Temple's inequality by Wick ordering in two dimensions

(a) A particle in two dimensions has H = −∇² + V with V = x⁴/5 + y⁴/10 − xy²/2 + x² (ħ²/2m = 1). E₀ is its lowest energy. Enclose E₀ from the mean and variance of H in a Gaussian.
(b) As in (a), with V = x⁴/5 + y⁴/10 − xy²/2 + x² + y².
(c) As in (a), with V = x⁴/5 + y⁴/10 − xy²/2 + x² + 4y².

Bounds are rounded outwards (lower ones down, upper ones up), and energy variances are rounded up. Gaps and percentages come from the rounded numbers as printed.

(a) The ground state is unchanged by every reversal of coordinates that keeps V; let E₁ be the next such level. With V₀ = 16x²/25 + 4y²/25,
  V − V₀ = (1/5)(x² − 5y²/12 + 1/15)² + (47/720)(y² − 60x/47 − 568/235)² + (1/6)(xy − y)² + (32/141)(x − 71/80)² − 561/1000
V₀'s first such excited state is the one that grows as x times its Gaussian, at 4/5 + 2/5 + 8/5 = 14/5, so E₁ ≥ 14/5 − 561/1000 > 11/5 = ρ. If E₁ ≥ ρ, then (H − E₀)(H − ρ) ≥ 0, so a state of mean energy η < ρ and variance σ² gives Temple's bounds η − σ²/(ρ − η) ≤ E₀ ≤ η.

If a Gaussian φ² gives x the variance α, the Wick powers :x²: = x² − α, :x³: = x³ − 3αx and :x⁴: = x⁴ − 6αx² + 3α² are orthogonal, with ⟨(:xⁿ:)²⟩ = n!αⁿ. Mixed powers are their products. In them, the constant term of Hφ/φ is η and the rest gives σ².

Take φ = e^(−x²/2 − y²/2), with variances (1/2, 1/2). Then
  Hφ/φ = x⁴/5 + y⁴/10 − xy²/2 − y² + 2
    = (1/5):x⁴: + (1/10):y⁴: − (1/2):xy²: + (3/5):x²: − (7/10):y²: − (1/4):x: + 69/40
  σ² = (1/5)²(3/2) + (1/10)²(3/2) + (1/2)²(1/4) + (3/5)²(1/2) + (7/10)²(1/2) + (1/4)²(1/2) ≤ 0.594
with 41% of that from :y²:. So η = 69/40 and E₀ ≥ 69/40 − 0.594/(11/5 − 69/40) = 1803/3800 > 0.47.

Take φ = e^(−5x²/8 − 3y²/8), with variances (2/5, 2/3). Then
  Hφ/φ = x⁴/5 + y⁴/10 − xy²/2 − 9x²/16 − 9y²/16 + 2
    = (1/5):x⁴: + (1/10):y⁴: − (1/2):xy²: − (33/400):x²: − (13/80):y²: − (1/3):x: + 611/375
  σ² = (1/5)²(384/625) + (1/10)²(128/27) + (1/2)²(16/45) + (33/400)²(8/25) + (13/80)²(8/9) + (1/3)²(2/5) ≤ 0.231
with 38% of that from :xy²:. So η = 611/375 and E₀ ≥ 611/375 − 0.231/(11/5 − 611/375) > 1.22.

So 1.22 ≤ E₀ ≤ 1.63, a gap of 26% of the zero-point energy. Numerically (uncertified) E₀ ≈ 1.559. On the same scale the lower bounds 0.47 and 1.22 miss it by 70% and 22%, and the upper bounds 1.73 and 1.63 by 11% and 4.6%.

(b) With V₀ = 25x²/16 + 9y²/16,
  V − V₀ = (1/5)(x² − 5y²/16 − 23/16)² + (103/1280)(y² − 155/103)² + (1/8)(xy − 2y)² + x²/80 − 4907/8240
V₀'s first such excited state is the one that grows as x times its Gaussian, at 5/4 + 3/4 + 5/2 = 9/2, so E₁ ≥ 9/2 − 4907/8240 > 39/10 = ρ.

Take φ = e^(−x²/2 − y²/2), with variances (1/2, 1/2). Then
  Hφ/φ = x⁴/5 + y⁴/10 − xy²/2 + 2
    = (1/5):x⁴: + (1/10):y⁴: − (1/2):xy²: + (3/5):x²: + (3/10):y²: − (1/4):x: + 89/40
  σ² = (1/5)²(3/2) + (1/10)²(3/2) + (1/2)²(1/4) + (3/5)²(1/2) + (3/10)²(1/2) + (1/4)²(1/2) ≤ 0.394
with 46% of that from :x²:. So η = 89/40 and E₀ ≥ 89/40 − 0.394/(39/10 − 89/40) = 26663/13400 > 1.989.

Take φ = e^(−3x²/5 − 3y²/5), with variances (5/12, 5/12). Then
  Hφ/φ = x⁴/5 + y⁴/10 − xy²/2 − 11x²/25 − 11y²/25 + 12/5
    = (1/5):x⁴: + (1/10):y⁴: − (1/2):xy²: + (3/50):x²: − (19/100):y²: − (5/24):x: + 1051/480
  σ² = (1/5)²(625/864) + (1/10)²(625/864) + (1/2)²(125/864) + (3/50)²(25/72) + (19/100)²(25/72) + (5/24)²(5/12) ≤ 0.105
with 34% of that from :xy²:. So η = 1051/480 and E₀ ≥ 1051/480 − 0.105/(39/10 − 1051/480) > 2.128.

So 2.128 ≤ E₀ ≤ 2.190, a gap of 2.9% of the zero-point energy. Numerically (uncertified) E₀ ≈ 2.1692. On the same scale the lower bounds 1.989 and 2.128 miss it by 8.3% and 1.9%, and the upper bounds 2.225 and 2.190 by 2.6% and 0.96%.

(c) With V₀ = 25x²/16 + 49y²/16,
  V − V₀ = (1/5)(x² − 5y²/8 − 45/32)² + (7/320)(y² + 55/28)² + (1/4)(xy − y)² + y²/4 − 215/448
V₀'s first such excited state is the one that grows as x times its Gaussian, at 5/4 + 7/4 + 5/2 = 11/2, so E₁ ≥ 11/2 − 215/448 > 5 = ρ.

Take φ = e^(−x²/2 − y²), with variances (1/2, 1/4). Then
  Hφ/φ = x⁴/5 + y⁴/10 − xy²/2 + 3
    = (1/5):x⁴: + (1/10):y⁴: − (1/2):xy²: + (3/5):x²: + (3/20):y²: − (1/8):x: + 507/160
  σ² = (1/5)²(3/2) + (1/10)²(3/32) + (1/2)²(1/16) + (3/5)²(1/2) + (3/20)²(1/8) + (1/8)²(1/2) ≤ 0.268
with 67% of that from :x²:. So η = 507/160 and E₀ ≥ 507/160 − 0.268/(5 − 507/160) > 3.0224.

Take φ = e^(−3x²/5 − y²), with variances (5/12, 1/4). Then
  Hφ/φ = x⁴/5 + y⁴/10 − xy²/2 − 11x²/25 + 16/5
    = (1/5):x⁴: + (1/10):y⁴: − (1/2):xy²: + (3/50):x²: + (3/20):y²: − (1/8):x: + 1507/480
  σ² = (1/5)²(625/864) + (1/10)²(3/32) + (1/2)²(5/96) + (3/50)²(25/72) + (3/20)²(1/8) + (1/8)²(5/12) ≤ 0.0535
with 54% of that from :x⁴:. So η = 1507/480 and E₀ ≥ 1507/480 − 0.0535/(5 − 1507/480) > 3.1108.

So 3.1108 ≤ E₀ ≤ 3.1396, a gap of 0.92% of the zero-point energy. Numerically (uncertified) E₀ ≈ 3.13291. On the same scale the lower bounds 3.0224 and 3.1108 miss it by 3.5% and 0.71%, and the upper bounds 3.1688 and 3.1396 by 1.1% and 0.21%.